Casimir inequalities for the spin-(1, ½, 1) Heisenberg trimerized chain

Each cell n ∈ ℤ has spins aₙ, bₙ and cₙ of lengths 1, ½ and 1 (ħ = 1), and

H = Σₙ [−2 (aₙ·bₙ + bₙ·cₙ) + 3 cₙ·aₙ₊₁].

Bound the ground-state energy per cell, e, in exact rationals by adding angular momenta.

Bounds and percentage ranges are rounded outwards (lower ends down, upper ends up). The gap and percentages come from the printed bounds.

Averaged over n, let x = ⟨aₙ·bₙ + bₙ·cₙ⟩/2 and y = ⟨cₙ·aₙ₊₁⟩, so that e = −4x + 3y. A block here is two groups of spins, with one coupling inside each and one between them. The pairs in a group of total length A add up to [A(A + 1) − Σs(s + 1)]/2, and groups of lengths A ≥ B have a scalar product in [−B(A + 1), AB]. A block's lowest level, averaged over its images under the lattice's symmetries, is a linear inequality on the means, and a linear program combines these.

Single bonds give x ≤ 1/2 and y ≥ −2, so e ≥ −2 − 6 = −8. Such blocks of three, four, five or six gain nothing in x and y alone.

All two-group blocks of up to six among seven consecutive spins (ordered a₁, b₁, c₁, a₂, …), with 12 unknowns, stay at −8.

From above, take products of blocks in which two groups at full length are coupled to their least total spin. The projection theorem gives the moments, and a bond between blocks has their product. Periods of 1, 2 and 3 cells were searched.
- Single spins, repeated every two cells: point a₁, b₁, c₁ up and a₂, b₂, c₂ down. Then x = 1/2 and y = −1, so e ≤ −5.
- Pairs, repeated every cell: couple c₁ with a₂ to a singlet, so that ⟨c₁·a₂⟩ = −2; point b₁ up. Then x = 0 and y = −2, so e ≤ −6.
- Up to five spins, repeated every two cells: couple b₁ + c₁ (spin 3/2) with a₂ + b₂ (spin 3/2) to a singlet, so that, for example, ⟨b₁·b₂⟩ = −5/12, ⟨c₁·a₂⟩ = −5/3 and ⟨b₁·a₂⟩ = −5/6; couple c₂ with a₃ to a singlet, so that ⟨c₂·a₃⟩ = −2. Then x = (2×0 + 2×1/2)/4 = 1/4 and y = (−5/3 − 2)/2 = −11/6, so e ≤ −13/2 = −6.5.

Numerically, weighted clusters of 9 spins certify e ≥ −7.096 (0.1 s for the best cluster tried), and a matrix-product state of bond dimension 32 certifies e ≤ −7.055 (1 s). The gap between the rational bounds −8 and −13/2 is 1.50, about 21% of |e| ≈ 7.055. By the numerical bounds, the rational lower bound's own error is 60 to 63% of that gap.

The matrix-product state has x = 0.379 and y = −1.846 (uncertified). Its excess over −8 is the sum of each inequality's slack times its multiplier:

inequality | slack | multiplier | product
x ≤ 1/2 | 0.121 | 4 | 0.484
y ≥ −2 | 0.154 | 3 | 0.462

These products, from the rounded means, add up to 0.946.